Two atoms in a one-dimensional trap with a point barrier

Atoms A and B of masses 1 and 4 move on a continuous line, each in a harmonic trap with ħ = ω = 1, at whose centre sits a fixed point barrier C. Pairs repel by gδ(x − x′), with g(AB) = 10, g(AC) = 0.5 and g(BC) = 3. E is the second level of odd parity.

Bounds are rounded outwards (lower ones down, upper ones up). Gaps come from the printed numbers.

In mass-scaled coordinates this is a plane oscillator, where a pair of reduced mass μ makes a δ line of strength γ = g√μ: 10√(4/5) = 8.9443 for AB, 0.5√1 = 0.50000 for AC and 3√4 = 6.0000 for BC. Each ordering fills a wedge of angle φ, with cos²φ = (4/5) × 1/1² = 4/5 (26.565°) for BAC, cos²φ = (4/5) × 4/4² = 1/5 (63.435°) for ABC and φ = 90° for ACB. Free levels are 2, 2, 4, 4, 4, 4, 6, 6, …, and hard cores on all three pairs give 1 + 180°/63.435° in ABC, so 2 ≤ E ≤ 3.838.

In the free states with (1, 0) and (0, 1) quanta along and across AB, √π V = 8.9443 × [[1, 0], [0, 0]] + 0.50000 × [[4/5, 2/5], [2/5, 1/5]] + 6.0000 × [[1/5, −2/5], [−2/5, 4/5]] ≈ [[10.544, −2.200], [−2.200, 4.900]], with eigenvalues 4.144 and 11.300, so first order estimates 2 + 11.300/√π = 8.375, beyond even the hard-core value.

Weinstein weakens each line by letting it act on only n Hermite modes. With G their free resolvent, each negative eigenvalue of 1/γ + G(ε) is a level lifted above ε. Take ε = 3.4 and the mode x exp(−x²/2), which leaves 1.9 for the motion across. On one line G = Γ(−0.7)/2Γ(−0.2) = 0.3671. Between lines whose directions differ by θ, √π G = Σⱼ C(2j, j) 4⁻ʲ cos²ʲ⁻¹θ (cos²θ − 2j sin²θ)/(2j + 2 − ε):
AB and AC, θ = 26.565°: √(4/5) × [−1/1.4 + (1/5)/0.6 − (2/25)/4.6 − (14/125)/6.6 + …], so the whole series gives G = −0.2420
AB and BC, θ = 63.435°: √(1/5) × [−1/1.4 − (7/10)/0.6 − (9/40)/2.6 − (23/400)/4.6 − (217/16000)/6.6 + …], so G = −0.5002
AC and BC, θ = 180° − 90.000°: G = 0 at a right angle.
On AB, AC and BC, 1/γ + G = [[0.1118 + 0.3671, −0.2420, −0.5002], [−0.2420, 2.0000 + 0.3671, 0], [−0.5002, 0, 0.1667 + 0.3671]], with eigenvalues −0.0078, 0.988 and 2.40. Of two free levels under 3.4, one can stay, so E ≥ 3.4. At 3.45, [[0.538, −0.215, −0.521], [−0.215, 2.426, 0], [−0.521, 0, 0.593]] lifts zero of two, too few.

Rayleigh–Ritz with polynomials in each wedge's polar coordinates gives upper bounds. Gaps are relative to the shift from 2, about 1.57.
n | trial functions | lower | upper | gap | time
1 | hard cores | 3.40 | 3.84 | 28% | 90 ms
2 | 18 | 3.562 | 3.605 | 2.7% | 0.10 s
4 | 60 | 3.56952 | 3.57022 | 0.045% | 0.13 s
8 | 126 | 3.570115 | 3.570196 | 0.0052% | 0.24 s
16 | 270 | 3.570184 | 3.570196 | 0.00076% | 0.59 s
32 | 432 | 3.5701938 | 3.5701956 | 0.00011% | 2.0 s
So 3.5701938 ≤ E ≤ 3.5701956. Eight modes give 2.826 without AB (whose trial ⟨V⟩ is 0.114), 3.543 without AC (whose trial ⟨V⟩ is 0.018) and 3.002 without BC (whose trial ⟨V⟩ is 0.151).

The same methods enclose the other low levels of this symmetry.
level | free | bounds (lower at n = 8) | all cores hard
lowest | 2 | [2.57227, 2.57238] | 1 + 180°/90.000° ≈ 3.000 in ACB
third | 4 | [4.235223, 4.235233] | 3 + 180°/90.000° ≈ 5.000 in ACB
fourth | 4 | [4.53820, 4.53851] | 1 + 360°/90.000° ≈ 5.000 in ACB
fifth | 4 | [5.51440, 5.51478] | 3 + 180°/63.435° ≈ 5.838 in ABC
sixth | 4 | [5.582974, 5.582979] | 1 + 360°/63.435° ≈ 6.675 in ABC

Scaling all couplings:
g(AB), g(AC), g(BC) | lower at n = 16 | upper
1, 0.05, 0.3 | 2.5072728 | 2.5072738
5, 0.25, 1.5 | 3.3085527 | 3.3085625
20, 1, 6 | 3.710121 | 3.710132
100, 5, 30 | 3.8129917 | 3.8130006